Glauber dynamics of the Ising model with mixed couplings on the square bilayer

Every site of the square bilayer (each site has 4 in-plane bonds and 1 interlayer bond) has a spin + or −. A configuration's weight has a factor 4/3 per in-plane bond with equal spins and 1/3 per interlayer bond with equal spins. At rate 1 each site is redrawn given the rest. Bound the generator's least nonzero decay rate Δ, for all large periodic systems whose sides are multiples of 6 cells.

All bounds and ranges are rounded outwards (lower limits down, upper ones up). The percentage width comes from the printed bounds.

Dobrushin's bound. A one-site difference between two coupled copies heals at rate 1. It spreads to a neighbour no faster than its influence, the total variation by which it changes that neighbour's law. So Δ ≥ 1 − Σ influence. Throughout, outside neighbours are treated as independent, even if shared or adjacent, which only adds cases. A site's law, as one neighbour (the partner) changes, with one row for each value of its odds:
other neighbours | odds +:− without the partner | P(+) if the partner is +, − | influence (decimals rounded up)
in-plane bond:
in-plane +++, interlayer + | 64:81 | 256/499, 16/43 | 0.1410
in-plane +++, interlayer − | 64:9 | 256/283, 16/19 | 336/5377
in-plane ++−, interlayer + | 4:9 | 16/43, 1/4 | 21/172
in-plane ++−, interlayer − | 4:1 | 16/19, 3/4 | 7/76
in-plane +−−, interlayer + | 1:4 | 1/4, 3/19 | 7/76
in-plane +−−, interlayer − | 9:4 | 3/4, 27/43 | 21/172
in-plane −−−, interlayer + | 9:64 | 3/19, 27/283 | 336/5377
in-plane −−−, interlayer − | 81:64 | 27/43, 243/499 | 0.1410
interlayer bond:
in-plane ++++ | 256:81 | 256/499, 256/283 | 0.3916
in-plane +++− | 16:9 | 16/43, 16/19 | 384/817
in-plane ++−− | 1:1 | 1/4, 3/4 | 1/2
in-plane +−−− | 9:16 | 3/19, 27/43 | 384/817
in-plane −−−− | 81:256 | 27/283, 243/499 | 0.3916
With the largest influences rounded up, 1 − (4·0.141 + 1·1/2) is about −0.064, so it fails.

Pairs. Minus the generator is a sum H of projectors hₓ = 1 − (conditional average over site x), which commute unless adjacent, so H² ≥ H + Σ{h,h′} over bonds. Also {h,h′} ≥ −c(h + h′), with c the two sites' maximal correlation given the rest. The largest distinct values:
bond | their odds without each other | joint weights | c²
in-plane | 64:81, 64:81 | [[4096,3888], [3888,6561]] | 0.01986
interlayer | 1:1, 1:1 | [[1,3], [3,1]] | 8²/(4·4·4·4) = 1/4
So the largest c on each bond equals the largest influence, and this gains nothing on Dobrushin.

The coefficient of h may depend on the other sites, which h leaves alone. An exact check shows {h,h′} + ah + a′h′ ≥ 0 with these a, listed by the site's odds without its partner, for partner +, −:
in-plane bond: 64:81 → 0.147, 0.139; 81:64 → 0.139, 0.147; 64:9 → 0.065, 0.063; 4:9 → 0.123, 0.122; 9:4 → 0.122, 0.123; 9:64 → 0.063, 0.065; 4:1 → 0.094, 0.092; 1:4 → 0.092, 0.094
interlayer bond: 256:81 → 0.34, 0.671; 16:9 → 0.422, 0.584; 81:256 → 0.671, 0.34; 1:1 → 0.501, 0.501; 9:16 → 0.584, 0.422
Over its bonds, a site's a add up, for example, to 4·0.147 + 0.34 = 0.928 amid in-plane ++++, interlayer +; 0.139 + 3·0.123 + 0.422 = 0.93 amid in-plane +++−, interlayer +; 2·0.122 + 2·0.092 + 0.501 = 0.929 amid in-plane ++−−, interlayer +; 0.063 + 3·0.094 + 0.584 = 0.929 amid in-plane +++−, interlayer −; 2·0.122 + 2·0.092 + 0.501 = 0.929 amid in-plane ++−−, interlayer −; 0.063 + 3·0.094 + 0.584 = 0.929 amid in-plane +−−−, interlayer +; 0.139 + 3·0.123 + 0.422 = 0.93 amid in-plane +−−−, interlayer −; 4·0.065 + 0.671 = 0.931 amid in-plane −−−−, interlayer +. The largest possible sum is 0.931, so Δ ≥ 0.069.

Clusters. A semidefinite program shares the products in H² among the bonds and the connected sets of k sites, so that each set's Σb{h,h′} + Σah is ≥ 0 for every boundary. Then Δ ≥ 1 − Σa, summed over the sets that contain a site.
k | shapes | boundary cases | Δ ≥ (each a constant) | Δ ≥ (each a depends on the neighbours) | unknowns in the latter | seconds
2 | 2 | 51 | fails (≈ −0.064) | 0.0726 | 26 | 0.03
3 | 2 | 427 | 0.0175 | 0.0874 | 107 | 0.5
4 | 7 | 4042 | 0.0816 | 0.105 | 299 | 54
Without the positive products of non-neighbours, k = 4 gives 0.0998.

Upper bound. Δ ≤ ⟨H²⟩/⟨H⟩ for any test function. Take Σεₓuₓ, with u = 1, −1 on +, − and ε changing sign across interlayer bonds only. With dₓ = hₓuₓ, the ratio is 1 + 2Σ_bonds Re(ε*ε′)⟨dd′⟩/Σ_sites |ε|²⟨d²⟩. Each average lies between its extremes over all boundary conditions of a surrounding patch:
patch | ⟨d²⟩ | ⟨dd′⟩ in-plane | ⟨dd′⟩ interlayer | Δ ≤
10 sites (0.03 s) | 0.561 to 0.738 | −0.0853 to −0.0468 | 0.262 to 0.337 | 0.392
14 sites (0.05 s) | 0.602 to 0.692 | −0.0762 to −0.053 | 0.275 to 0.329 | 0.297
20 sites (1 s) | 0.622 to 0.684 | −0.0688 to −0.0591 | 0.29 to 0.32 | 0.231
Per cell, the last is 1 + (−8·0.0591 − 2·0.29)/(2·0.684). So 0.105 ≤ Δ ≤ 0.231, a width of 55% of the upper bound.